A particle in a wavy disc with the harmonics 1 and 4

A hard wall follows (0.6ρ cos t, ρ sin t), with ρ = 1 + 0.2 cos t + 0.05 cos 4t. Bound the lowest eigenvalue λ of the continuum −∇² inside.

Bounds, including those on the sums u and v, are rounded outwards (lower ones down, upper ones up). Percentages come from the printed bounds.

The area is 0.61275π, so Faber–Krahn gives λ ≥ 9.438. In polar coordinates, these two sums solve −∇²ψ = k²ψ exactly, for k = 3.22 and 3.32:

u = J₀(3.22r) + 0.52 J₁(3.22r) cos θ − 0.58 J₂(3.22r) cos 2θ − 0.18 J₃(3.22r) cos 3θ + 0.62 J₄(3.22r) cos 4θ
v = J₀(3.32r) + 0.56 J₁(3.32r) cos θ − 0.51 J₂(3.32r) cos 2θ − 0.25 J₃(3.32r) cos 3θ + 0.58 J₄(3.32r) cos 4θ

Along the part of the wall that symmetry doesn't repeat, with each term rounded to three decimals and left out if that gives zero:

t | r, θ | u on the wall | v on the wall
0° | 0.750, 0.0° | −0.005 + 0.269 − 0.251 − 0.036 + 0.041 = 0.018 | −0.043 + 0.280 − 0.227 − 0.054 + 0.042 = −0.002
15° | 0.773, 24.1° | −0.043 + 0.237 − 0.172 − 0.012 − 0.005 = 0.005 | −0.081 + 0.245 − 0.155 − 0.018 − 0.005 = −0.014
30° | 0.828, 43.9° | −0.127 + 0.169 − 0.010 + 0.030 − 0.056 = 0.006 | −0.164 + 0.172 − 0.009 + 0.044 − 0.058 = −0.015
45° | 0.900, 59.0° | −0.224 + 0.101 + 0.132 + 0.052 − 0.041 = 0.020 | −0.256 + 0.099 + 0.117 + 0.077 − 0.042 = −0.005
60° | 0.985, 70.9° | −0.313 + 0.046 + 0.221 + 0.051 + 0.023 = 0.028 | −0.338 + 0.043 + 0.192 + 0.075 + 0.023 = −0.005
75° | 1.053, 80.9° | −0.363 + 0.015 + 0.259 + 0.031 + 0.094 = 0.036 | −0.380 + 0.012 + 0.222 + 0.044 + 0.095 = −0.007
90° | 1.050, 90.0° | −0.361 + 0.273 + 0.116 = 0.028 | −0.378 + 0.235 + 0.117 = −0.026
105° | 0.952, 99.1° | −0.282 − 0.026 + 0.268 − 0.027 + 0.070 = 0.003 | −0.310 − 0.025 + 0.235 − 0.039 + 0.072 = −0.067
120° | 0.802, 109.1° | −0.088 − 0.081 + 0.208 − 0.035 + 0.012 = 0.016 | −0.126 − 0.083 + 0.187 − 0.052 + 0.012 = −0.062
135° | 0.667, 121.0° | 0.140 − 0.151 + 0.105 − 0.028 − 0.015 = 0.051 | 0.103 − 0.160 + 0.095 − 0.041 − 0.016 = −0.019
150° | 0.578, 136.1° | 0.304 − 0.218 − 0.007 − 0.013 − 0.016 = 0.050 | 0.270 − 0.234 − 0.007 − 0.019 − 0.017 = −0.007
165° | 0.528, 155.9° | 0.398 − 0.274 − 0.109 + 0.005 − 0.001 = 0.019 | 0.367 − 0.297 − 0.100 + 0.007 − 0.001 = −0.024
180° | 0.510, 180.0° | 0.431 − 0.298 − 0.155 + 0.014 + 0.010 = 0.002 | 0.402 − 0.323 − 0.143 + 0.021 + 0.011 = −0.032

A fine grid with a bound on the second derivative proves u ≥ 0.0013 and v ≤ −0.0018 on the whole wall. As v(0) = 1, a nodal domain of v lies inside, so λ ≤ 3.32² = 11.0224. If u were negative somewhere inside, that nodal domain would have the level 3.22², and so by Faber–Krahn an area of at least 0.5577π. For r ≤ 0.25, |Jₘ(x)| ≤ (x/2)ᵐ/m! gives u ≥ J₀(0.805) − 0.259 > 0. The remaining area 0.55025π is too small. So u is positive, and by Barta λ ≥ 3.22² = 10.3684. Linear programs for the coefficients, which must leave a margin for the gaps in the grid, give:

highest order | lower | upper | gap/upper | time
0 | 5.11 | none found | – | 0.2 s
1 | 5.2 | 14.1 | 63% | 0.4 s
2 | 9.6 | 11.5 | 17% | 0.4 s
4 | 10.39 | 10.96 | 5.2% | 0.5 s
7 | 10.658 | 10.744 | 0.80% | 0.6 s
11 | 10.683 | 10.719 | 0.34% | 1.1 s
17 | 10.693 | 10.709 | 0.15% | 1.5 s

The best lower bound, 10.693, beats Faber–Krahn by 13%.